A sum of squares for the transverse-field Ising model on the complete bipartite graph of 3 + 3 sites

Each site has a spin ½ with Pauli matrices X, Y, Z, and a string is a product of these. Enclose the lowest eigenvalue E₀ of
  (a) H = −2Z₁Z₄ − 4Z₁Z₅ − 4Z₁Z₆ − 4Z₂Z₄ − 4Z₂Z₅ − 2Z₂Z₆ − 4Z₃Z₄ − 2Z₃Z₅ − 4Z₃Z₆ − X₁ − X₂ − X₃ − X₄ − X₅ − X₆
  (b) H = 2Z₁Z₄ + 2Z₁Z₅ + 2Z₁Z₆ + 2Z₂Z₄ + 2Z₂Z₅ + 2Z₂Z₆ + 2Z₃Z₄ + 2Z₃Z₅ + 2Z₃Z₆ − 2X₁ − 2X₂ − 2X₃ − 3X₄ − 2X₅ − 3X₆

Bounds are rounded outwards (lower ones down, upper ones up). Unless stated otherwise, percentages come from the rounded numbers as printed.

(a) Giving each term its own lowest eigenvalue, E₀ ≥ −36. The aim is to write the energy as a constant plus squares A†A, whose means cannot be negative. H is unchanged by the site permutations (1 5 2 4 3 6) and (1 2)(4 6). Average the ground state over the group that these generate, and write ≃ between operators that then have equal means. Then H ≃ −6Z₁Z₄ − 24Z₁Z₅ − 6X₁. In A†A, two strings with real coefficients leave a cross term only if they commute, and a relative factor i reverses that. Take
  A₁ = 1 − 6Z₂Z₆ + Z₃Z₆ + iY₂Z₆ + 2Z₄Z₆ + 2Z₅Z₆
    A₁†A₁ = 47 − 12Z₂Z₆ + 2Z₃Z₆ + 4Z₄Z₆ + 4Z₅Z₆ − 12Z₂Z₃ − 12X₂ − 24Z₂Z₄ − 24Z₂Z₅ + 4Z₃Z₄ + 4Z₃Z₅ + 8Z₄Z₅ ≃ 47 − 8Z₁Z₄ − 42Z₁Z₅ + 4Z₁Z₂ − 12X₁
Let W = A₁†A₁, and compare it with the energy term by term:
operator | coefficient in W | in 2H
Z₁Z₄ | −8 | −12
Z₁Z₅ | −42 | −48
X₁ | −12 | −12
Z₁Z₂ | 4 | 0
1 | 47 | 0
So 2H ≃ W − 47 − 4Z₁Z₄ − 6Z₁Z₅ − 4Z₁Z₂. As ⟨W⟩ ≥ 0 and no string's mean exceeds 1 in size, E₀ ≥ (−47 − 4 − 6 − 4)/2 = −61/2 = −30.5.

For an upper bound, take the uniform mixture with Z₂Z₄ = Z₃Z₄ = Z₁Z₅ = Z₂Z₅ = Z₃Z₆ = 1. Only products of the fixed strings have nonzero means, so ⟨Z₁Z₄⟩ = ⟨Z₁Z₆⟩ = ⟨Z₂Z₆⟩ = ⟨Z₃Z₅⟩ = 1, ⟨X₁⟩ = ⟨X₂⟩ = ⟨X₃⟩ = ⟨X₄⟩ = ⟨X₅⟩ = ⟨X₆⟩ = 0. This gives ⟨H⟩ = −2 − 4 − 4 − 4 − 4 − 2 − 4 − 2 − 4 = −30.

Hence −30.5 ≤ E₀ ≤ −30, a gap of 1.7% of the trial energy's depth below the spectrum's mean (at 0). Numerically (uncertified) E₀ ≈ −30.3005, so the upper bound has 60% of the slack.

(b) Term by term, E₀ ≥ −32. H is unchanged by the site permutations (1 2 3), (1 2) and (4 6). Average the ground state over the group that these generate, and write ≃ between operators that then have equal means. Then H ≃ 12Z₁Z₄ + 6Z₁Z₅ − 6X₁ − 6X₄ − 2X₅. Take
  A₁ = 6 + 3Z₂Z₅ + 3Z₂Z₆ − 3X₂ − X₅ − iZ₃Y₆
    A₁†A₁ = 65 + 36Z₂Z₅ + 36Z₂Z₆ − 36X₂ − 12X₅ + 18Z₅Z₆ − 6Z₂X₅Z₆ − 6Z₂Z₃X₆ + 6X₂X₅ ≃ 65 + 36Z₁Z₅ + 36Z₁Z₄ − 36X₁ − 12X₅ + 18Z₄Z₅ − 6Z₁Z₄X₅ − 6Z₁Z₂X₄ + 6X₁X₅
  A₂ = 9Z₁Z₄ − 3Z₁Z₅ + X₅ − 6iZ₁Y₄ + iZ₂Y₄ + 3Z₁Z₂ + 2Z₁Z₃
    A₂†A₂ = 141 − 54Z₄Z₅ + 18Z₁Z₄X₅ − 108X₄ + 18Z₁Z₂X₄ + 54Z₂Z₄ + 36Z₃Z₄ − 18Z₂Z₅ − 12Z₃Z₅ + 6Z₁Z₂X₅ + 4Z₁Z₃X₅ − 12Z₁Z₂ + 12Z₂Z₃ ≃ 141 − 54Z₄Z₅ + 18Z₁Z₄X₅ − 108X₄ + 18Z₁Z₂X₄ + 90Z₁Z₄ − 30Z₁Z₅ + 10Z₁Z₂X₅
  A₃ = 2X₂ − 3X₅ + 3iZ₃Y₅ + Z₁Z₂
    A₃†A₃ = 23 − 12X₂X₅ + 18Z₃Z₅ − 6Z₁Z₂X₅ ≃ 23 − 12X₁X₅ + 18Z₁Z₅ − 6Z₁Z₂X₅
Let W = 6A₁†A₁ + 2A₂†A₂ + 3A₃†A₃:
operator | in W | in 36H
Z₁Z₄ | 6·36 + 2·90 = 396 | 432
Z₁Z₅ | 6·36 + 2·(−30) + 3·18 = 210 | 216
X₁ | 6·(−36) = −216 | −216
X₄ | 2·(−108) = −216 | −216
X₅ | 6·(−12) = −72 | −72
Z₄Z₅ | 6·18 + 2·(−54) = 0 | 0
Z₁Z₄X₅ | 6·(−6) + 2·18 = 0 | 0
Z₁Z₂X₄ | 6·(−6) + 2·18 = 0 | 0
X₁X₅ | 6·6 + 3·(−12) = 0 | 0
Z₁Z₂X₅ | 2·10 + 3·(−6) = 2 | 0
1 | 6·65 + 2·141 + 3·23 = 741 | 0
So 36H ≃ W − 741 + 36Z₁Z₄ + 6Z₁Z₅ − 2Z₁Z₂X₅. Thus E₀ ≥ (−741 − 36 − 6 − 2)/36 = −785/36 ≥ −21.8056.

For an upper bound, take these blocks side by side (unnormalized, with Z = 1 on ↑):
  5|↑⟩ + |↓⟩ on site 1, with ⟨X₁⟩ = 5/13, ⟨Z₁⟩ = 12/13
  5|↑⟩ + |↓⟩ on site 2, with ⟨X₂⟩ = 5/13, ⟨Z₂⟩ = 12/13
  5|↑⟩ + |↓⟩ on site 3, with ⟨X₃⟩ = 5/13, ⟨Z₃⟩ = 12/13
  |↑⟩ + 4|↓⟩ on site 4, with ⟨X₄⟩ = 8/17, ⟨Z₄⟩ = −15/17
  |↑⟩ + 5|↓⟩ on site 5, with ⟨X₅⟩ = 5/13, ⟨Z₅⟩ = −12/13
  |↑⟩ + 4|↓⟩ on site 6, with ⟨X₆⟩ = 8/17, ⟨Z₆⟩ = −15/17
A term's mean is the product of its parts' means in the blocks. This gives ⟨H⟩ = 2·(12/13)·(−15/17) + 2·(12/13)·(−12/13) + 2·(12/13)·(−15/17) + 2·(12/13)·(−15/17) + 2·(12/13)·(−12/13) + 2·(12/13)·(−15/17) + 2·(12/13)·(−15/17) + 2·(12/13)·(−12/13) + 2·(12/13)·(−15/17) − 2·(5/13) − 2·(5/13) − 2·(5/13) − 3·(8/17) − 2·(5/13) − 3·(8/17) ≤ −20.7866.

Hence −21.8056 ≤ E₀ ≤ −20.7866, a gap of 4.9% of the trial energy's depth below the spectrum's mean (at 0). Numerically E₀ ≈ −20.9351, so the lower bound has 85% of the slack. Of the unrounded lower bound's slack in the ground state, in shares rounded to add up, the squares in turn hold 28%, 11%, 31%, and the leftover terms 30%.